Zero-point energy of ²⁰⁹Bi³¹P from local energies

The ¹Σ⁺ state of ²⁰⁹Bi³¹P, not rotating, is modelled in cm⁻¹ on the whole line by

H = −1.225 d²/dx² + V, V = 39480y² − 600y³ + 800y⁴, y = 1 − e⁻ˣ < 1.

Here x = 1.4(r − 2.318) for a bond length r in Å, and the reduced mass 26.976 u gives the kinetic coefficient K = 1.225. V was fitted to CCSD(T)/def2-TZVPP energies from 2.06 to 2.60 Å (rms error 5 cm⁻¹ about its unrounded minimum) and made to keep a single well outside that range; the rounded numbers define H.

Enclose the lowest eigenvalue E₀, and test the spectroscopic formulas for ²⁰⁹Bi³¹P against it. All claims are about this model, not about experiment.

Bounds, including any figure marked "at least", are rounded outwards (lower ones down, upper ones up). Slacks and percentages come from the printed numbers.

Expanding, V = 39480(x² − 1.015x³ + 0.6264x⁴ + …). Perturbation theory then gives levels Y₀₀ + ωₑ(v + ½) − ωₑxₑ(v + ½)², with ωₑ = 2√(1.225·39480) = 439.8317860, ωₑxₑ = 1.2162220 and Dunham's constant Y₀₀ = 0.0115737.

A Morse curve D(y − η)² has levels (2v + 1)√(KD)(1 − η) − K(v + ½)². With D = 39367 and η = 0, V minus that curve is about 113y² − 600y³ + 800y⁴, which is at least 0 (lowest at y = 0.000). So

E₀ ≥ √(1.225·39367) − 1.225/4 ≥ 219.29.

For A = d/dx + W(y), H = K A†A + U with U = V − KW² + K(1 − y)dW/dy, so E₀ ≥ min U. A linear W repeats the Morse comparison. A term wy² in W would cancel the −600y³ at w ≈ −1.36, and keeps U bounded below for |w| < √(800/1.225) = 25.6. Take

W = −0.5076 + 179.537y − 1.365y²,
U ≈ 219.6172 − 0.001271y − 4.433y² + 0.4166y³ + 797.7y⁴.

U has minima 219.6110 at y = −0.053 and 219.6110 at y = 0.053, so E₀ ≥ 219.611. That removes 96% of the Morse bound's slack. It is still 0.012 under the best upper bound below, 219.6233707. In an uncertified grid solution the discarded K⟨A†A⟩ accounts for under 10⁻⁵ cm⁻¹, and the rest is the mean of U above the bound.

From above, take φ = exp(−179.09x − 179.6e⁻ˣ). Integrating by parts, 359.2⟨yⁿ⁺¹⟩ = (1.02 − n)⟨yⁿ⟩ + n⟨yⁿ⁻¹⟩, so ⟨y⟩ = 0.002840, ⟨y²⟩ = 0.002784122475, ⟨y³⟩ = 8.2151×10⁻⁶ and ⟨y⁴⟩ = 2.32074×10⁻⁵. The kinetic energy is 1.225·179.09/2, and

E₀ ≤ ⟨H⟩ ≈ 109.6926250 + 109.9171553 − 0.0049290 + 0.0185659, at most 219.623418.

The local energy Hφ/φ ≈ 219.691 + 4.4y − 33.8y² − 600y³ + 800y⁴ has variance σ² = 0.055214. Also V ≥ 39300y², which puts E₁ above 655.4. Temple's inequality, E₀ ≥ ⟨H⟩ − σ²/(E₁ − ⟨H⟩), then lowers ⟨H⟩ by 0.055214/(655.4 − 219.623418) ≈ 0.0001267, to E₀ ≥ 219.623290.

Now multiply φ by a polynomial F(y). Any positive ψ gives Barta's bound E₀ ≥ min Hψ/ψ, which is the factorization with W = −ψ′/ψ; a linear program chooses F for it. Temple's bound uses the F of lowest energy (Ritz's). Each slack is the distance below 219.6233707, relative to the anharmonic shift |E₀ − ωₑ/2| = 0.293.

degree ≤ | Barta | slack | Temple | slack | Ritz (upper) | time
0 | 184.22 | 12100% | 219.623290 | 0.028% | 219.623418 | 300 ms
2 | 218.90 | 247% | 219.623288 | 0.028% | 219.623410 | 400 ms
4 | 219.6160 | 2.5% | 219.6233706 | 3.4×10⁻⁵% | 219.6233707 | 500 ms
6 | 219.623356 | 0.0050% | 219.6233706 | 3.4×10⁻⁵% | 219.6233707 | 800 ms
8 | 219.6233700 | 0.00024% | 219.6233706 | 3.4×10⁻⁵% | 219.6233707 | 1.0 s

Barta's certificate for degree ≤ 4 is F = 1 − 0.0024y + 0.0293y² + 0.475y³ + 0.17y⁴. Its local energy dips to 969 at y = −1.863, 219.61608 at y = −0.053 and 219.61614 at y = 0.052, while φ has an rms width of 0.053 in y. Sturm's theorem shows that neither F nor (H − 219.616)(Fφ)/φ has a root with y ≤ 1.

Barta's bound passes Temple's for φ alone at degree 6. For ²⁰⁹Bi³¹P the best enclosure is 219.6233706 ≤ E₀ ≤ 219.6233707 cm⁻¹. Hence ωₑ/2 = 219.916 is too high by at least 0.29, ωₑ/2 − ωₑxₑ/4 = 219.6118 is too low by at least 0.011 and ωₑ/2 − ωₑxₑ/4 + Y₀₀ = 219.6234112 is too high by at least 4.0×10⁻⁵.

Gaps and ratios use the printed bounds unless stated. Intermediate decimals and uncertified values are each rounded from full precision, but the tested formulas use the printed constants. The final lower bound is the table's at degree 4, and the worked certificates are lower rungs.